Diffusion coefficient of an exclusion process with neighbour-dependent hopping

Each site of an infinite chain is empty (0) or holds a particle (1). Strings of adjacent sites change at these rates:
0100 ⇌ 0010: 10 both ways
1100 ⇌ 1010: 2 both ways
1101 ⇌ 1011: 1 both ways
In equilibrium the sites are independent, and 0, 1 have probabilities 1/4, 3/4. Particles are conserved, so there is no gap: if nothing else is conserved, hydrodynamics predicts that a wave of small wave number k relaxes at the rate Dk². Bound the Green–Kubo coefficient D.

Bounds are rounded outwards (lower ones down, upper ones up). Percentages come from the printed bounds, and the one after “at least” is rounded down.

The density is 3/4, and the particle number's variance per site is χ = 3/16. By the Varadhan–Spohn formula, Dχ is the infimum of ΣPc(d + δG)². The sum is over the forward moves, of probability P, rate c and particle displacement d, and δG is the change in any weighted count G of local patterns. G = 0 gives Dχ ≤ (3/256)(10) + (9/256)(2) + (27/256) = 75/256, so D ≤ 25/16.

Upper bounds. Let N count a pattern, with * for any site. Scaling one count optimally removes b²/A, where b = ΣPc·d·δG and A = ΣPc·δG². For G = N(11), the flux Pc splits by (d, δG) as (1, −1): 9/128, (1, 0): 57/256. The best distinct gains from a pattern of up to 4 sites that contains no 0, alone or less its mirror image:
G | b | A | D ≤
N(11) | −9/128 | 9/128 | 1.188
N(1*1) | 9/128 | 369/2048 | 1.417
N(111) | −27/512 | 189/2048 | 1.402
N(1*11) | 243/4096 | 1107/8192 | 1.424
N(11*1) | −243/4096 | 945/8192 | 1.400
N(1*11) − N(11*1) | 243/2048 | 0.2513 | 1.264
Together, N(11) and N(1*11) − N(11*1) have A = [[2304,864], [864,8235]]/32768 and b = (−9/128, 243/2048). The weights −A⁻¹b = (359/293, −176/293) remove b·A⁻¹b, and give D ≤ 0.7230.

Lower bounds. Take other reversible rates a, of either sign, on the same moves, such that forward minus backward rates in a window equal h(window less its last site) − h(window less its first). Then ΣPa·δG = 0 for every G, and Cauchy–Schwarz gives Dχ ≥ (ΣPad)²/Σ(Pa²/c).
With each rule padded to 4 sites, take a = −1 for 0100→0010, 1 for 1101→1011, and otherwise 0. Then h = −[*1*] + [*11] − [1*1] + [11*], where brackets test a pattern. So Dχ ≥ (3/32)²/(273/2560), and D ≥ 40/91.

Optimizing over all patterns, or all such rates, within a window:
sites | independent choices of a | D ≥ | D ≤ | seconds
2 | – | – | 1.188 | <0.01
3 | – | – | 1.188 | <0.01
4 | 1 | 0.4395 | 0.7131 | <0.01
5 | – | – | 0.6472 | 0.01
6 | 1 | 0.4395 | 0.5733 | 0.03
7 | – | – | 0.5469 | 0.1
8 | 3 | 0.4575 | 0.5228 | 0.6
10 | 11 | 0.4613 | – | 1

So 0.4613 ≤ D ≤ 0.5228, a width of 12% of the upper bound. The uncorrelated estimate G = 0 is too high by at least 198%. With the same rates at other densities (a on 8 sites, G on 7):
density | bound from G = 0 | D ≥ | D ≤
1/4 | 6.063 | 2.603 | 4.423
1/2 | 3.250 | none | 1.034
9/10 | 1.090 | 0.7939 | 0.7979
27/28 | 1.012 | 0.9278 | 0.9281